4 to 54 fermions held together by a linear potential in two dimensions

N identical fermions move in the two-dimensional continuum at zero total momentum, with H = Σpᵢ²/2m + Σv(rᵢⱼ) over all pairs and v(r) = r. Units are ħ = m = 1. They have three spin states. Bound the bottom E of the spectrum when these hold 2 + 1 + 1, 5 + 5 + 4, 7 + 6 + 2 or 21 + 19 + 14 particles.

Bounds are rounded outwards (lower ones down, upper ones up), with each boson energy in the summary rounded up. Gaps come from the printed numbers.

Pairs. At zero total momentum H is the sum over pairs of ap² + v with a = 2/N (Hall–Post), so an even pair is above that operator's lowest even level, and an odd pair above its lowest odd one. Even pairs outnumber odd ones by at most Σ(column − row) over the Young diagram whose columns are the spin populations.
Stars. H is also half the sum, over each choice of a central particle, of the others moving independently around it in ap² + v with a = 1/(N − 1) (Lévy-Leblond). They must fill its levels by Pauli's rule. Let Fₙ be the sum of the lowest n states; labels such as 1p count the levels within a partial wave. A spin state with n particles then contributes [(N − n)Fₙ + nFₙ₋₁]/2.
Upper bounds come from determinants of oscillator orbitals, the lowest being exp(−r²/2s), filled in the order x, y, xx, xy, …. With Q quanta, their internal kinetic energy is (Q + (N − 1))/2s, and their potential energy is a sum of Talmi integrals Iₖ, the means of v in the densities r²ᵏ exp(−r²/2s). As v is concave in r², any tangent α + λr² lies above it, and that solvable problem bounds E from the same side (envelope theory).

N = 2 + 1 + 1. At a = 1/2 the even and odd levels are at least 1.378 and 2.279. The diagram gives 2, so at least 2 of the 6 pairs are odd, and E ≥ 4 × 1.378 + 2 × 2.279 ≥ 10.07. At a = 1/3 the lowest states are at or above 1.204 (1s) and 1.991 (1p ×2), so E ≥ F₂ + 4 F₁ = 1 × 3.195 + 4 × 1.204 ≥ 8.01. The determinant has Q = 1 and ⟨H⟩ = 2/s + 4I₀ + 2I₁. At s = 0.592, I₀, I₁, … ≈ 0.9643, 1.446, so ⟨H⟩ ≈ 3.38 + 6.75 and E ≤ 10.13. The tangent at r = 1.21 has α ≈ 0.6050 and λ ≈ 0.4132, so E ≤ 6α + 4√(8λ) ≤ 10.91.

N = 5 + 5 + 4. At a = 1/7 the even and odd levels are at least 0.908 and 1.501. The diagram gives −13, so at least 52 of the 91 pairs are odd, and E ≥ 39 × 0.908 + 52 × 1.501 ≥ 113.4. At a = 1/13 the lowest states are at or above 0.738 (1s), 1.221 (1p ×2), 1.560 (2s) and 1.623 (1d ×2), so E ≥ 9 F₅ + 10 F₄ + 2 F₃ = 9 × 6.363 + 10 × 4.740 + 2 × 3.180 ≥ 111.0. The determinant has Q = 16 and ⟨H⟩ = 14.5/s + (1815/64)I₀ + (649/16)I₁ + (69/32)I₂ + (201/16)I₃ + (471/64)I₄. At s = 0.303, I₀, I₁, … ≈ 0.6899, 1.035, 1.294, 1.509, 1.698, so ⟨H⟩ ≈ 47.9 + 95.8 and E ≤ 143.7. The tangent at r = 1.12 has α ≈ 0.5600 and λ ≈ 0.4464, so E ≤ 91α + 29√(28λ) ≤ 153.5.

N = 7 + 6 + 2. At a = 2/15 the even and odd levels are at least 0.887 and 1.467. The diagram gives −27, so at least 66 of the 105 pairs are odd, and E ≥ 39 × 0.887 + 66 × 1.467 ≥ 131.4. At a = 1/14 the lowest states are at or above 0.720 (1s), 1.191 (1p ×2), 1.522 (2s), 1.583 (1d ×2) and 1.864 (2p ×2), so E ≥ 4 F₇ + 8 F₆ + 3 F₅ + 6.5 F₂ + F₁ = 4 × 9.654 + 8 × 7.790 + 3 × 6.207 + 6.5 × 1.911 + 1 × 0.720 ≥ 132.6. The determinant has Q = 20 and ⟨H⟩ = 17/s + (869/32)I₀ + (877/16)I₁ − (139/8)I₂ + (657/16)I₃ − (321/32)I₄ + (75/8)I₅. At s = 0.297, I₀, I₁, … ≈ 0.68303, 1.0245, 1.2807, 1.4941, 1.6809, 1.8490, so ⟨H⟩ ≈ 57.24 + 114.28 and E ≤ 171.6. The tangent at r = 1.16 has α ≈ 0.5800 and λ ≈ 0.4310, so E ≤ 105α + 34√(30λ) ≤ 183.2.

N = 21 + 19 + 14. At a = 1/27 the even and odd levels are at least 0.5790 and 0.9573. The diagram gives −425, so at least 928 of the 1431 pairs are odd, and E ≥ 503 × 0.5790 + 928 × 0.9573 ≥ 1179. At a = 1/53 the lowest states are at or above 0.4624 (1s), 0.7646 (1p ×2), 0.9770 (2s), 1.0162 (1d ×2), 1.1961 (2p ×2), 1.2400 (1f ×2), 1.3762 (3s), 1.4011 (2d ×2), 1.4453 (1g ×2), 1.5619 (3p ×2), 1.5935 (2f ×2) and 1.6369 (1h ×2), so E ≥ 16.5 F₂₁ + 10.5 F₂₀ + 17.5 F₁₉ + 9.5 F₁₈ + 20 F₁₄ + 7 F₁₃ = 16.5 × 26.5268 + 10.5 × 24.8899 + 17.5 × 23.2530 + 9.5 × 21.6595 + 20 × 15.4969 + 7 × 14.0516 ≥ 1720. The determinant has Q = 166 and ⟨H⟩ ≈ 109.5/s + 3720 √s. At s = 0.151, ⟨H⟩ ≈ 725 + 1446 and E ≤ 2171. The tangent at r = 1.08 has α ≈ 0.5400 and λ ≈ 0.4630, so E ≤ 1431α + 219√(108λ) ≤ 2322.

Summary. The first bound puts every pair in the even level. The gap is between the best lower bound and the upper one, relative to the trial state's kinetic energy.
N | no Pauli rule | parity | stars | upper bound | gap
2 + 1 + 1 | 8.26 | 10.07 | 8.01 | 10.13 | 1.8% (parity)
5 + 5 + 4 | 82.6 | 113.4 | 111.0 | 143.7 | 63% (parity)
7 + 6 + 2 | 93.1 | 131.4 | 132.6 | 171.6 | 68% (stars)
21 + 19 + 14 | 828 | 1179 | 1720 | 2171 | 62% (stars)
Subtracting the energy of a Gaussian state of as many bosons proves that antisymmetry costs at least 10.07 − 8.31 = 1.76 for N = 4, 113.4 − 83.0 = 30.4 for N = 14, 132.6 − 93.6 = 39.0 for N = 15 and 1720 − 832 = 888 for N = 54.